Young-diagram inequalities for the SU(4) tetramerized chain

For each n ∈ ℤ, the sites aₙ, bₙ, cₙ and dₙ have four states (colours), P swaps two sites, and

H = Σₙ [2 [P(aₙ, bₙ) + P(bₙ, cₙ) + P(cₙ, dₙ)] + P(dₙ, aₙ₊₁)].

Bound the ground-state energy per cell, e, in exact rationals.

Bounds and percentage ranges are rounded outwards (lower ends down, upper ends up), but values after ≈ are rounded to the nearest. The gap and percentages come from the printed bounds.

Averaged over n, let x = ⟨P(aₙ, bₙ) + P(cₙ, dₙ)⟩/2, y = ⟨P(bₙ, cₙ)⟩ and z = ⟨P(dₙ, aₙ₊₁)⟩, so that e = 4x + 2y + z. A block here is two groups of sites, with one coupling inside each and one between them. The sum P(A) of all swaps in a group equals Σ(column − row) over the boxes of its Young diagram, which has at most four rows and is written by row lengths. The swaps across are P(A; B) = P(A ∪ B) − P(A) − P(B), and α⊗β → γ gives the diagrams of A, B and A ∪ B. A block's lowest level, averaged over its images under the lattice's symmetries, is a linear inequality on the means, and a linear program combines these.

Single bonds give x ≥ −1, y ≥ −1 and z ≥ −1, so e ≥ −4 − 2 − 1 = −7. Such blocks of three, four, five or six gain nothing in x, y and z alone.

Bring in the uncoupled p = ⟨P(aₙ, cₙ) + P(bₙ, dₙ)⟩/2 and q = ⟨P(cₙ, aₙ₊₁) + P(dₙ, bₙ₊₁)⟩/2, which must cancel in the end:
- 2P(a₁, c₁; b₁) − P(a₁, c₁) is least for [11]⊗[1] → [111], at 2(−3 + 1) − (−1) = −3, tied with [2]⊗[1] → [21], so 2x + 2y − p ≥ −3.
- P(a₁, b₁, d₁, a₂; c₁) is least for [211]⊗[1] → [2111], at −5 + 2 = −3, so x + y + p + q ≥ −3.
- 2P(c₁, a₂; d₁) − P(c₁, a₂) is least for [11]⊗[1] → [111], at 2(−3 + 1) − (−1) = −3, tied with [2]⊗[1] → [21], so 2x + 2z − q ≥ −3.
Then e = (3/2)x + (1/2)(2x + 2y − p) + (1/2)(x + y + p + q) + (1/2)(2x + 2z − q) + (1/2)y ≥ −3/2 − 3/2 − 3/2 − 3/2 − 1/2 = −13/2 = −6.5. An optimal point is x = −1, y = −1, z = −1/2, p = −1, q = 0.

Bring in the uncoupled r = ⟨P(aₙ, dₙ)⟩, which must cancel in the end:
- P(a₁, b₁, c₁, a₂, b₂; d₁) is least for [221]⊗[1] → [2211], at −5 + 2 = −3, tied with [311]⊗[1] → [3111], so x + z + p + q + r ≥ −3.
- 2P(a₁, d₁; b₁) − P(a₁, d₁) is least for [11]⊗[1] → [111], at 2(−3 + 1) − (−1) = −3, tied with [2]⊗[1] → [21], so 2x + 2p − r ≥ −3.
Then e = (1/3)x + (2x + 2y − p) + (1/3)(x + z + p + q + r) + (1/3)(2x + 2z − q) + (1/3)(2x + 2p − r) ≥ −1/3 − 3 − 1 − 1 − 1 = −19/3 ≈ −6.3333. An optimal point is x = −1, y = −11/12, z = −1/2, p = −5/6, q = 0, r = −2/3.

All two-group blocks of up to six among seven consecutive sites (ordered a₁, b₁, c₁, d₁, a₂, …), with 15 unknowns, stay at −19/3. The uncoupled p, q and r were picked with hindsight, by trying subsets of the means in this program's certificate.

From above, take products of antisymmetrized blocks. A swap is −1 inside one, and between blocks its mean is the chance of equal colours. Periods of 1, 2 and 3 cells were searched.
- Single sites, repeated every cell: give colour 1 to a₁, c₁ and colour 2 to b₁, d₁. Then x = 0, y = 0 and z = 0, so e ≤ 0.
- Pairs, repeated every cell: antisymmetrize a₁b₁ in colours {1, 2} and c₁d₁ in colours {3, 4}. Then x = −1, y = 0 and z = 0, so e ≤ −4.
- Up to four sites, repeated every cell: antisymmetrize a₁b₁c₁d₁ in a singlet. Then x = −1, y = −1 and z = 1/4, so e ≤ −23/4 = −5.75.

Numerically, weighted clusters of 8 sites certify e ≥ −6.163 (0.5 s for the best cluster tried), and a matrix-product state of bond dimension 32 certifies e ≤ −6.016 (2 s). The gap between the rational bounds −19/3 and −23/4 is 0.583, about 7.5% of the best upper bound's depth below the infinite-temperature energy of 1.75. By the numerical bounds, the rational lower bound's own error is 29 to 55% of that gap.

The matrix-product state has x = −0.9435, y = −0.9698, z = −0.3023, p = −0.8454, q = 0.1162 and r = −0.6841 (uncertified). Its excess over −19/3, which includes its own error, is the sum of each inequality's slack times its multiplier:

inequality | slack | multiplier | product
x ≥ −1 | 0.0565 | 1/3 | 0.0188
2x + 2y − p ≥ −3 | 0.0188 | 1 | 0.0188
x + z + p + q + r ≥ −3 | 0.3409 | 1/3 | 0.1136
2x + 2z − q ≥ −3 | 0.3922 | 1/3 | 0.1307
2x + 2p − r ≥ −3 | 0.1063 | 1/3 | 0.0354

These products, from the rounded means, add up to 0.3173.